Limits on short-range order in an alloy on the fcc lattice

The infinite fcc lattice consists of the integer points (x, y, z) with x + y + z even, with metric R² = x² + y² + z². A fraction θ of the sites hold solute atoms (n = 1), and the rest host atoms (n = 0). Each symmetry class of pairs has a mean P = ⟨nᵢnⱼ⟩ and a Warren–Cowley parameter α = (P − θ²)/(θ − θ²).

class | R² | example | pairs per site
1 | 2 | (0,0,0) to (1,1,0) | 6
3 | 6 | (0,0,0) to (2,1,1) | 12
4 | 8 | (0,0,0) to (2,2,0) | 6

Bound α₄ from both sides, over all arrangements with (θ, α₁, α₃) = (2/5, 0.7, 0.4), (1/2, 0.15, −0.25), (1/6, −0.2, −0.2), (1/4, 0.1, 0), (1/4, 0.5, 0.15), (1/5, −0.15, 0.15), (1/6, −0.2, 0), (1/4, 0.25, 0) or (1/4, 0.3, 0.15).

An inequality that holds in every state of a small cluster can be averaged over all the cluster's symmetry images. That makes it a linear constraint on the moments (θ, P₁, P₃, P₄) in any configuration, periodic or not. Below, a, b, c, … are the values on a cluster's sites, in order, and brackets give the classes of their pairs. Coexisting domains of periodic structures attain any weighted mean of their moments.

For (2/5, 0.7, 0.4), P = (4 + 6α)/25.
On the regular tetrahedron a (0,0,0), b (1,1,0), c (1,0,1), d (0,1,1) [all pairs in class 1], the integer N = a+b+c+d has ⟨N⟩ = 4θ and ⟨N²⟩ = 4θ + 12P₁, so (N−1)(N−2) ≥ 0 gives L₁ = 1 − 4θ + 6P₁ ≥ 0.
P₁ = (4θ + L₁ − 1)/6 ≥ 1/10, so α₁ ≥ −1/4. Let I be solute atoms only where 2x + z ≡ 0 mod 4 (4-site cell, D0₂₂ order), with moments (1/4, 0, 1/12, 1/12). Let II be solute atoms only where y ≡ 0 mod 2 (2-site cell, L1₀ order), with moments (1/2, 1/6, 1/6, 1/2). The mixture (2/5) I + (3/5) II attains it.
On (0,0,0), (1,1,0) [in class 1], L₂ = ⟨a(1−b)⟩ = θ − P₁ ≥ 0.
P₁ = θ − L₂ ≤ 2/5, so α₁ ≤ 1. Let III be the pure host, with moments (0, 0, 0, 0). Let IV be the pure solute, with moments (1, 1, 1, 1). The mixture (3/5) III + (2/5) IV attains it.

Now fix α₁ = 0.7, so that P₁ = 41/125.
On the triangle a (0,0,0), b (1,1,0), c (−1,0,1) [ab, ac in class 1; bc in 3], (b+c−a)(b+c−a−1) ≥ 0 gives L₃ = θ − 2P₁ + P₃ ≥ 0.
P₃ = 2P₁ + L₃ − θ ≥ 32/125, so α₃ ≥ 2/5. Let V be solute atoms only where z ≡ 0, 1 mod 4 (4-site cell, space group P4/nmm), with moments (1/2, 1/3, 1/6, 1/6). The mixture (48/125) III + (54/125) V + (23/125) IV attains it.
On (2,0,0), (1,1,0), (0,−1,1) [ab in 1; ac, bc in 3], (a+b−c)(a+b−c−1) ≥ 0 gives L₄ = θ + P₁ − 2P₃ ≥ 0.
P₃ = (θ + P₁ − L₄)/2 ≤ 91/250, so α₃ ≤ 17/20. Let VI be solute atoms only where 2x + z ≡ 0, 1 mod 4 (4-site cell, chalcopyrite-like order), with moments (1/2, 1/6, 1/3, 1/6). The mixture (123/250) III + (27/125) VI + (73/250) IV attains it.

Now fix α₃ = 0.4, so that P₁ = 41/125 and P₃ = 32/125.
On (0,0,0), (1,1,0), (2,2,0) [ab, bc in 1; ac in 4], (a−b+c)(a−b+c−1) ≥ 0 gives L₅ = θ − 2P₁ + P₄ ≥ 0.
P₄ = 2P₁ + L₅ − θ ≥ 32/125, so α₄ ≥ 2/5. The mixture (48/125) III + (54/125) V + (23/125) IV attains it.
On a (0,1,−1), b (0,0,0), c (1,1,0), d (2,2,0), e (1,0,1) [ab, ac, bc, be, cd, ce in 1; ad, ae, de in 3; bd in 4], N = a−b−c+d+e has ⟨N⟩ = θ and ⟨N²⟩ = 5θ − 8P₁ + 6P₃ − 2P₄, so N(N−1) ≥ 0 gives L₆ = 2θ − 4P₁ + 3P₃ − P₄ ≥ 0.
P₄ = 2θ − 4P₁ + 3P₃ − L₆ ≤ 32/125, so α₄ ≤ 2/5. The mixture (48/125) III + (54/125) V + (23/125) IV attains it. That forces α₄ = 2/5.

For (1/2, 0.15, −0.25), P = (1 + α)/4, so P₁ = 23/80 and P₃ = 3/16.
On a (0,0,0), b (1,1,0), c (2,2,0), d (2,0,2), e (0,2,2) [ab, bc in 1; bd, be in 3; ac, ad, ae, cd, ce, de in 4], N = a+b+c+d+e has ⟨N⟩ = 5θ and ⟨N²⟩ = 5θ + 4P₁ + 4P₃ + 12P₄, so (N−2)(N−3) ≥ 0 gives L₇ = 3 − 10θ + 2P₁ + 2P₃ + 6P₄ ≥ 0.
P₄ = (10θ + L₇ − 3 − 2P₁ − 2P₃)/6 ≥ 7/40, so α₄ ≥ −3/10. Let VII be solute atoms only at (−2,0,0), (0,0,0), (2,0,0), (4,0,0), (6,0,0), (−1,1,0), (1,1,0), (3,1,0), (−1,0,1), (3,0,1), (5,0,1), (0,1,1), (2,1,1), (4,1,1), (6,1,1), (3,0,3), (0,1,3), (0,0,4), (1,1,4), (0,1,5), with periods (0,2,0), (4,0,4), (−3,0,7) (40-site cell, space group P2₁/m), with moments (1/2, 11/40, 11/60, 11/60). The mixture (13/200) VI + (3/5) VII + (67/200) V only reaches −22/75.
On the centred hexagon a (0,1,−1), b (1,2,−1), c (0,0,0), d (1,1,0), e (2,2,0), f (1,0,1), g (2,1,1) [ab, ac, ad, bd, be, cd, cf, de, df, dg, eg, fg in 1; ae, af, bc, bg, cg, ef in 3; ag, bf, ce in 4], N = b+c+d+g−a−e−f has ⟨N⟩ = θ and ⟨N²⟩ = 7θ − 12P₁ + 12P₃ − 6P₄, so N(N−1) ≥ 0 gives L₈ = θ − 2P₁ + 2P₃ − P₄ ≥ 0.
P₄ = θ − 2P₁ + 2P₃ − L₈ ≤ 3/10, so α₄ ≤ 1/5. The mixture (1/32) III + (27/80) II + (3/5) V + (1/32) IV attains it. These bounds on α₄ span 25% of a lone pair's range, −1 to 1.

For (1/6, −0.2, −0.2), P = (1 + 5α)/36, so P₁ = 0 and P₃ = 0.
On the sites of L₈, N = a+b+c+d+e+f+g has ⟨N⟩ = 7θ and ⟨N²⟩ = 7θ + 24P₁ + 12P₃ + 6P₄, so (N−1)(N−2) ≥ 0 gives L₉ = 1 − 7θ + 12P₁ + 6P₃ + 3P₄ ≥ 0.
P₄ = (7θ + L₉ − 1 − 12P₁ − 6P₃)/3 ≥ 1/18, so α₄ ≥ 1/5. Let VIII be solute atoms only where 3x + z ≡ 0 mod 6 (6-site cell, space group Cmmm), with moments (1/6, 0, 0, 1/18). Pure VIII attains it.
P₄ = θ − 2P₁ + 2P₃ − L₈ ≤ 1/6, so α₄ ≤ 1. Let IX be solute atoms only at (0,0,0), with periods (2,0,0), (0,2,0), (0,0,2) (4-site cell, L1₂ order), with moments (1/4, 0, 0, 1/4). The mixture (1/3) III + (2/3) IX attains it. These bounds on α₄ span 67% of a lone pair's range, −1/5 to 1. They rule out α₄ = 0.

For (1/4, 0.1, 0), P = (1 + 3α)/16, so P₁ = 13/160 and P₃ = 1/16.
On the sites of L₇, N = a−b+c+d+e has ⟨N⟩ = 3θ and ⟨N²⟩ = 5θ − 4P₁ − 4P₃ + 12P₄, so N(N−1) ≥ 0 gives L₁₀ = θ − 2P₁ − 2P₃ + 6P₄ ≥ 0.
P₄ = (2P₁ + 2P₃ + L₁₀ − θ)/6 ≥ 1/160, so α₄ ≥ −3/10. Let X be solute atoms only where 2y − z ≡ 0, 3 mod 8 (8-site cell, space group C2/m), with moments (1/4, 1/48, 5/48, 0). Let XI be solute atoms only at (0,0,0), (1,3,0), (1,0,1), (0,3,1), with periods (2,0,0), (0,4,0), (0,0,4) (16-site cell, space group P4₂/mcm), with moments (1/4, 5/48, 1/48, 0). Let XII be solute atoms only where 5x − z ≡ 0, 1, 2, 5, 6, 19, 20 mod 23 (23-site cell, space group C2/m), with moments (7/23, 11/69, 5/69, 5/138). The mixture (9/176) III + (323/880) X + (61/176) XI + (207/880) XII only reaches −19/66.
P₄ = θ − 2P₁ + 2P₃ − L₈ ≤ 17/80, so α₄ ≤ 4/5. The mixture (3/8) III + (1/4) IX + (21/80) II + (9/80) V attains it. These bounds on α₄ span 83% of a lone pair's range, −1/3 to 1.

For (1/4, 0.5, 0.15), P = (1 + 3α)/16, so P₁ = 5/32 and P₃ = 29/320.
P₄ = 2P₁ + L₅ − θ ≥ 1/16, so α₄ ≥ 0. Let XIII be solute atoms only at (−1,0,−1), (0,1,−1), (−2,0,0), (0,0,0), (4,0,0), (−1,1,0), (1,1,0), (−1,0,1), (1,0,1), (5,0,1), (0,1,1), (0,0,2), with periods (0,2,0), (6,1,−1), (−1,1,6) (35-site cell, space group Immm), with moments (12/35, 23/105, 1/7, 2/21). Let XIV be solute atoms only where x − 4y − z ≡ 0, 1, 3, 5, 6, 8, 17 mod 19 (19-site cell, space group C2/m), with moments (7/19, 9/38, 5/38, 2/19). The mixture (7251/25600) III + (1449/12800) XII + (273/1024) XIII + (4313/12800) XIV only reaches 21/1600.
P₄ = θ − 2P₁ + 2P₃ − L₈ ≤ 19/160, so α₄ ≤ 3/10. The mixture (327/640) III + (27/320) II + (63/160) V + (7/640) IV attains it. These bounds on α₄ span 23% of a lone pair's range, −1/3 to 1.

For (1/5, −0.15, 0.15), P = (1 + 4α)/25, so P₁ = 2/125 and P₃ = 8/125.
Trivially P₄ ≥ 0, so α₄ ≥ −1/4. Let XV be solute atoms only at (0,0,0), with periods (2,0,0), (1,3,0), (1,0,3) (9-site cell, space group I4/mmm), with moments (1/9, 0, 0, 0). The mixture (9/25) XV + (76/125) X + (4/125) XI attains it.
On a (2,1,−1), b (0,0,0), c (2,2,0), d (1,0,1), e (0,1,1) [ac, bd, be, de in 1; ab, ad, cd, ce in 3; ae, bc in 4], N = b+d+e−a−c has ⟨N⟩ = θ and ⟨N²⟩ = 5θ + 8P₁ − 8P₃ − 4P₄, so N(N−1) ≥ 0 gives L₁₁ = θ + 2P₁ − 2P₃ − P₄ ≥ 0.
P₄ = θ + 2P₁ − 2P₃ − L₁₁ ≤ 13/125, so α₄ ≤ 2/5. The mixture (37/125) III + (28/125) IX + (48/125) I + (12/125) VI attains it. These bounds on α₄ span 52% of a lone pair's range, −1/4 to 1.

For (1/6, −0.2, 0), P = (1 + 5α)/36, so P₁ = 0 and P₃ = 1/36.
On a (0,0,0), b (2,0,0), c (1,1,0), d (0,2,0), e (1,0,1), f (0,1,1), g (2,1,1), k (1,2,1), l (0,0,2), m (1,1,2), o (2,2,2), add these lines, whose means follow the arrows:
  a − (b + c + d + e + f + g + k + l + m + o) → −9θ
  bc + be + bg + cd + ce + cf + cg + ck + df + dk + ef + eg + el + em + fk + fl + fm + gk + gm + go + km + ko + lm + mo → 24P₁
  bf + bk + bm + cl + co + de + dg + dm + eo + fo + gl + kl → 12P₃
  2(bd + bl + dl) + bo + do + lo → 9P₄
  cm + ek + fg − (ab + ad + al) → 0, in a further class 2, with R² = 4
Over 2¹¹ states the least sum is −1, so L₁₂ = 1 − 9θ + 24P₁ + 12P₃ + 9P₄ ≥ 0.
P₄ = (9θ + L₁₂ − 1 − 24P₁ − 12P₃)/9 ≥ 1/54, so α₄ ≥ −1/15. Let XVI be solute atoms only where 2x + z ≡ 0 mod 5 (5-site cell, D1ₐ order), with moments (1/5, 0, 1/15, 0). The mixture (1/4) XV + (1/3) VIII + (5/12) XVI attains it.
P₄ = θ + 2P₁ − 2P₃ − L₁₁ ≤ 1/9, so α₄ ≤ 3/5. The mixture (1/3) III + (1/3) IX + (1/3) I attains it. These bounds on α₄ span 56% of a lone pair's range, −1/5 to 1.

For (1/4, 0.25, 0), P = (1 + 3α)/16, so P₁ = 7/64 and P₃ = 1/16.
On a (0,−1,−1), b (−1,0,−1), c (2,1,−1), d (1,2,−1), e (−1,−1,0), f (0,0,0), g (1,1,0), k (2,2,0), l (2,−1,1), m (1,0,1), o (0,1,1), p (−1,2,1), r (1,−1,2), s (2,0,2), t (−1,1,2), u (0,2,2), add:
  15(f + g + m + o) → 60θ
  −5(af + bf + cg + dg + ef + gk + lm + mr + ms + op + ot + ou) − 8(fg + fm + fo + gm + go + mo) → −108P₁
  −5(ag + am + bg + bo + cf + cm + df + do + em + eo + fl + fp + fr + ft + gl + gp + gs + gu + km + ko + mt + mu + or + os) → −120P₃
  12(ao + bm + co + dm + eg + fk + fs + fu + gr + gt + lo + mp) + 9(ac + al + bd + bp + cl + dp + er + et + ks + ku + rt + su) → 252P₄
Over 2¹⁶ states the least sum is 0, so L₁₃ = 5θ − 9P₁ − 10P₃ + 21P₄ ≥ 0.
P₄ = (9P₁ + 10P₃ + L₁₃ − 5θ)/21 ≥ 23/1344, so α₄ ≥ −61/252. The mixture (45/352) III + (59/352) X + (41/352) XI + (207/352) XII only reaches −29/132.
P₄ = θ − 2P₁ + 2P₃ − L₈ ≤ 5/32, so α₄ ≤ 1/2. Let XVII be solute atoms only where z ≡ 0 mod 3 (3-site cell, space group I4/mmm), with moments (1/3, 1/9, 0, 1/9). The mixture (7/16) III + (3/16) XVII + (7/32) II + (5/32) V attains it. These bounds on α₄ span 56% of a lone pair's range, −1/3 to 1.

For (1/4, 0.3, 0.15), P = (1 + 3α)/16, so P₁ = 19/160 and P₃ = 29/320.
On a cluster of 14 sites, optimized weights (not listed), checked on all 2¹⁴ states, give L₁₄ = 5θ − 8P₁ − 9P₃ + 14P₄ ≥ 0.
P₄ = (8P₁ + 9P₃ + L₁₄ − 5θ)/14 ≥ 33/896, so α₄ ≥ −23/168. The mixture (5759/32000) III + (1393/6000) X + (299/1200) XII + (6503/19200) XIII only reaches −611/5400.
P₄ = θ − 2P₁ + 2P₃ − L₈ ≤ 31/160, so α₄ ≤ 7/10. The mixture (327/640) III + (99/320) II + (27/160) V + (7/640) IV attains it. These bounds on α₄ span 63% of a lone pair's range, −1/3 to 1.

The searches whose results were kept took 6 s.